Entropy of a five-state model with exclusions on the square lattice

Each site of the infinite square lattice is in one of the states a, b, c, d, e. Nearest neighbours must form one of the pairs aa, ab, ac, bc, bd, de, ee, in either order. All allowed configurations have weight 1. Bound κ = lim Z^(1/N), where Z sums these weights on a rectangle of N sites with free boundaries. The entropy per site is ln κ.

Bounds are rounded outwards (lower ones down, upper ones up). Gaps and percentages come from the printed numbers.

Let λₙ and μₙ be the growth factors of Z per row on an open strip and on a cylinder, with rows of n sites. Building Z column by column instead uses a matrix S that is symmetric, because the weights are mirror symmetric. Rayleigh's principle for S, with half of a strip as trial vector, gives κ^(n−m) ≥ λₙ/λₘ for odd m < n, and tr Sⁿ gives κⁿ ≤ μₙ for even n (Calkin–Wilf).

Each growth factor is the top eigenvalue of a transfer matrix T. Rows equivalent under spatial symmetry form one class. Entry (i, j) sums the weights of all rows of class j that can follow one of class i. Rows that are forbidden, or that nothing can follow, are left out.

Strip of 1, on a, b, c, d, e: T = [1 1 1 0 0; 1 0 1 1 0; 1 1 0 0 0; 0 1 0 0 1; 0 0 0 1 1] has the characteristic factor x² − x − 4, so λ₁ = (1 + √17)/2 ≈ 2.5616.
Strip of 2, on aa, ab, ac, bc, bd, de, ee: T = [1 2 2 2 0 0 0; 1 1 2 1 1 0 0; 1 2 1 1 0 0 0; 1 1 1 1 1 0 0; 0 1 0 1 1 1 0; 0 0 0 0 1 1 1; 0 0 0 0 0 2 1] maps (122, 97, 90, 80, 43, 11, 5) to (656, 522, 486, 432, 231, 59, 27), so 59/11 ≤ λ₂ ≤ 27/5. Numerically, λ₂ ≈ 5.3880. Closing it changes nothing, so μ₂ = λ₂.
Cylinder of 3, on aaa, aab, aac, abc, dee, eee: T = [1 3 3 6 0 0; 1 2 3 4 0 0; 1 3 2 4 0 0; 1 2 2 3 0 0; 0 0 0 0 2 1; 0 0 0 0 3 1] has the characteristic factor x³ − 9x² − 5x + 1, so μ₃ ≈ 9.5145.
Cylinder of 4, on aaaa, aaab, aaac, aabc, abab, abac, abcb, abdb, acac, acbc, bcbc, bcbd, bdbd, bded, dede, deee, eeee: T = [1 4 4 8 2 4 4 0 2 4 2 0 0 0 0 0 0; 1 3 4 6 1 3 2 1 2 3 1 1 0 0 0 0 0; 1 4 3 6 2 3 3 0 1 2 1 0 0 0 0 0 0; 1 3 3 5 1 2 2 1 1 2 1 1 0 0 0 0 0; 1 2 4 4 1 2 2 2 2 2 1 2 1 0 0 0 0; 1 3 3 4 1 3 1 1 1 1 0 0 0 0 0 0 0; 1 2 3 4 1 1 2 2 1 2 1 2 1 0 0 0 0; 0 1 0 2 1 1 2 2 0 1 1 2 1 1 0 0 0; 1 4 2 4 2 2 2 0 1 2 1 0 0 0 0 0 0; 1 3 2 4 1 1 2 1 1 2 1 1 0 0 0 0 0; 1 2 2 4 1 0 2 2 1 2 1 2 1 0 0 0 0; 0 1 0 2 1 0 2 2 0 1 1 2 1 1 0 0 0; 0 0 0 0 1 0 2 2 0 0 1 2 1 2 1 0 0; 0 0 0 0 0 0 0 1 0 0 0 1 1 2 1 1 0; 0 0 0 0 0 0 0 0 0 0 0 0 1 2 1 2 1; 0 0 0 0 0 0 0 0 0 0 0 0 0 1 1 3 1; 0 0 0 0 0 0 0 0 0 0 0 0 0 0 2 4 1], so μ₄ ≈ 22.773.

Each eigenvalue lies between a Rayleigh quotient and the largest ratio (Tv)ᵢ/vᵢ of a positive vector (Collatz–Wielandt), and what follows uses those enclosures unrounded, or the exact values. The table takes the best m, and gives the least gap so far in ln κ over the entropy, Δ ≈ 0.774 per site. The time at n = 5 includes finding μ₅.
n | m | κ ≥ | κ ≤ | gap/Δ | time
2 | 1 | 2.1034 | 2.3213 | 13% | <0.01 s
3 | 1 | 2.1313 | – | 11% | <0.01 s
4 | 3 | 2.1659 | 2.1846 | 1.1% | 0.01 s
5 | 3 | 2.1666 | – | 1.1% | 0.04 s
6 | 5 | 2.1676 | 2.1715 | 0.23% | 0.3 s
7 | 5 | 2.1677 | – | 0.23% | 0.5 s
8 | 7 | 2.1677 | 2.1689 | 0.072% | 14 s

Parity matters here: μ₃^(1/3) = 2.119 is below κ.

Altogether 0.77366 ≤ ln κ ≤ 0.77423. Averaging each interaction independently, like Pauling, gives κ ≈ 5 × (12/25)² = 1.1520, whose logarithm lies 82% of Δ below the lower bound.